Fermions at fillings 1/3, 4/9 and 2/3 of the lowest Landau level, with V₁ = 1, V₃ = 0.3 and V₅ = 0.1

Spin-polarized fermions on the infinite plane are confined to the lowest Landau level, with ν particles per flux quantum. A pair with relative angular momentum m costs Vₘ, with V₁ = 1, V₃ = 0.3 and V₅ = 0.1, and all others zero. We bound e, the least energy per particle, in this projected model.

Bounds are rounded outwards: lower ones down, and upper ones (the trial states' energies) up. Gaps and percentages come from the printed numbers.

The guiding centres Rⱼ have a structure factor s = ⟨|Σⱼ exp(ik·Rⱼ)|²⟩/N ≥ 0, averaged over angles and without the mean density's peak. Write x = k² and [f] = ∫s f exp(−x/2) dx. A particle has on average aₘ = 2ν − 2(−1)ᵐ + [Lₘ] ≥ 0 partners of relative angular momentum m, with Laguerre's Lₘ(x). The statistics make aₘ = 0 for even m. Pairs of holes can't be negative in number either, so aₘ ≥ 8 − 4/ν for odd m. With U = L₁ + 0.3L₃ + 0.1L₅ = 7/5 − (12/5)x + (19/20)x² − (13/60)x³ + (1/48)x⁴ − (1/1200)x⁵, e = ½ΣVₘaₘ = 1.4ν + 1.4 + [U]/2. Since s ≥ 0, any W ≤ U has [W] ≤ [U]. A certificate is a W whose moment the constraints bound from below. Interval arithmetic proves each inequality for all x > 0.

Those are the pair constraints. For three-fermion operators O, ⟨O†O + OO†⟩ ≥ 0 gives matrix conditions on the same unknowns. T2 is for a pair with odd m and a hole with angular momentum j about it, up to some m + j. Its diagonal is aₘ/4 + [ψ] ≥ 1, where ψ = 2(i!/(i + l)!) xˡ Lᵢ⁽ˡ⁾(x)² exp(−x/2), i = min(m, j) and l = |m − j|. T1 is for three particles, up to some total angular momentum, and starts with 3a₁ + a₃ ≥ 16 − 16/(3ν).

ν = 1/3. Use T2 for m = 3 and j = 3, with ψ = 2(1 − 3x + (3/2)x² − (1/6)x³)² exp(−x/2).
W = −1.142L₀ + 0.287L₁ − 0.496L₂ + 0.024L₃ − 0.193L₄ − 0.037L₆ + 0.096ψ = −1.557 + 1.627x − 2.137x²/2 + 1.488x³/6 − 0.748x⁴/24 + 0.222x⁵/120 − 0.037x⁶/720 + 0.096ψ ≤ U

x | 0.5 | 1 | 2.1 | 4 | 5.5 | 7.9 | 10 | 15
U | 0.412 | −0.247 | −1.086 | −2.387 | −4.241 | −9.592 | −19.27 | −130
W | −0.978 | −0.728 | −1.087 | −2.426 | −4.244 | −9.607 | −19.49 | −131

So [W] = −4.262 + 3.114ν + 0.287a₁ + 0.096(a₃/4 + [ψ] − 1), and e ≥ 28/15 − 1.612 = 191/750.

ν = 4/9. Use T2 for m = 5 and j = 4, with ψ = (2/5)x(5 − 10x + 5x² − (5/6)x³ + (1/24)x⁴)² exp(−x/2). The optimum with pair constraints alone violates it, with a₅/4 + [ψ] = 0.914.
W = −1.403L₀ + 0.15L₁ − 0.555L₂ + 0.05L₃ − 0.194L₄ + 0.01225L₅ − 0.025L₆ + 0.049ψ = −1.96475 + 1.67475x − 1.8215x²/2 + 1.1035x³/6 − 0.50775x⁴/24 + 0.13775x⁵/120 − 0.025x⁶/720 + 0.049ψ ≤ U

x | 0.5 | 1 | 2.6 | 4.7 | 5.8 | 10 | 15
U | 0.412 | −0.247 | −1.373 | −3.135 | −4.730 | −19.27 | −130
W | −1.323 | −1.029 | −1.376 | −3.137 | −4.733 | −23.69 | −143

So [W] = −10019/3600 + 0.049(a₅/4 + [ψ] − 1) + 0.05(3a₁ + a₃ − 4), and e ≥ 91/45 − 10019/7200 = 4541/7200.

ν = 2/3.
W = −1.66L₀ + 0.1L₁ − 0.6L₂ − 0.15L₄ + 0.1L₅ = −2.21 + 1.2x − 0.5x²/2 − 0.4x³/6 + 0.35x⁴/24 − 0.1x⁵/120 ≤ U

x | 0.5 | 1 | 2.5 | 4 | 7 | 9.5 | 15
U | 0.412 | −0.247 | −1.315 | −2.387 | −7.152 | −16.22 | −130
W | −1.680 | −1.313 | −1.326 | −2.797 | −7.918 | −16.23 | −160

So [W] = −281/150 + 0.1(a₁ − 2) + 0.1(a₅ − 2), and e ≥ 7/3 − 281/300 = 419/300.

Upper bounds come from Hartree–Fock states. Uniform occupation gives 2νΣVₘ, and each density wave adds its direct energy less its exchange. Laughlin's 1/p state has aₘ = 0 for m < p, so its energy is at most the largest that the constraints then allow.

State | ν = 1/3 | ν = 4/9 | ν = 2/3
uniform occupation | 0.934 | 1.245 | 1.867
stripes | 0.548 (period 4.4) | 0.901 (period 4.3) | 1.674 (period 4.4)
triangular Wigner crystal | 0.455 | 0.866 | 1.628 (of holes)
triangular crystal of 2-particle bubbles | 0.630 | 0.910 | 1.715 (of holes)
triangular crystal of 3-particle bubbles | 0.867 | 1.035 | 1.834 (of holes)
Laughlin fluid | 0.552 (1/3) | – | –
domains of Laughlin's 1/3 and 2/3 | – | 1.114 | 1.676

Optimized lower bounds follow, first from the pair constraints up to a given m, and last with one group of them left out.

Constraints | ν = 1/3 | ν = 4/9 | ν = 2/3 | Time
m ≤ 5 | 0 | 0.429 | 1.399 | 0.03 s
m ≤ 7 | 0.242 | 0.626 | 1.521 | 0.04 s
m ≤ 11 | 0.249 | 0.630 | 1.524 | 0.06 s
m ≤ 15 | 0.260 | 0.631 | 1.530 | 0.08 s
m ≤ 19 | 0.261 | 0.631 | 1.530 | 0.1 s
pairs and T1 to 15 | 0.261 | 0.680 | 1.530 | 0.2 s
pairs and T2 to 4 | 0.261 | 0.631 | 1.530 | 0.1 s
pairs and T2 to 10 | 0.277 | 0.688 | 1.538 | 0.5 s
pairs and T1 to 15 and T2 to 16 | 0.329 | 0.721 | 1.564 | 1.3 s
m ≤ 19 without aₘ ≥ 0 | 0.196 | 0.630 | 1.530 | –
m ≤ 19 without hole pairs | – | – | 1.498 | –

With gaps relative to the best trial energy:
At ν = 1/3, 0.329 ≤ e ≤ 0.455 (28%); T1 and T2 close 35% of the gap that pairs leave.
At ν = 4/9, 0.721 ≤ e ≤ 0.866 (17%); T1 and T2 close 38% of the gap that pairs leave.
At ν = 2/3, 1.564 ≤ e ≤ 1.628 (3.9%); T1 and T2 close 35% of the gap that pairs leave.

The first amplitudes at the relaxations' optima are uncertified, and 0 means under 0.0005.

m | 1 | 3 | 5 | 7
ν = 1/3: aₘ with pair constraints | 0 | 1.53 | 0.65 | 5.18
with T1 and T2 | 0 | 1.59 | 1.82 | 2.24
in the best trial state | 0.28 | 1.40 | 2.08 | 1.52
ν = 4/9: aₘ with pair constraints | 0.02 | 3.78 | 1.07 | 2.61
with T1 and T2 | 0.45 | 2.65 | 1.95 | 1.97
in the best trial state | 0.83 | 2.32 | 2.05 | 1.29
ν = 2/3: aₘ with pair constraints | 2.00 | 2.76 | 2.32 | 4.59
with T1 and T2 | 2.00 | 2.80 | 2.91 | 3.12
in the best trial state | 2.14 | 2.70 | 3.04 | 2.76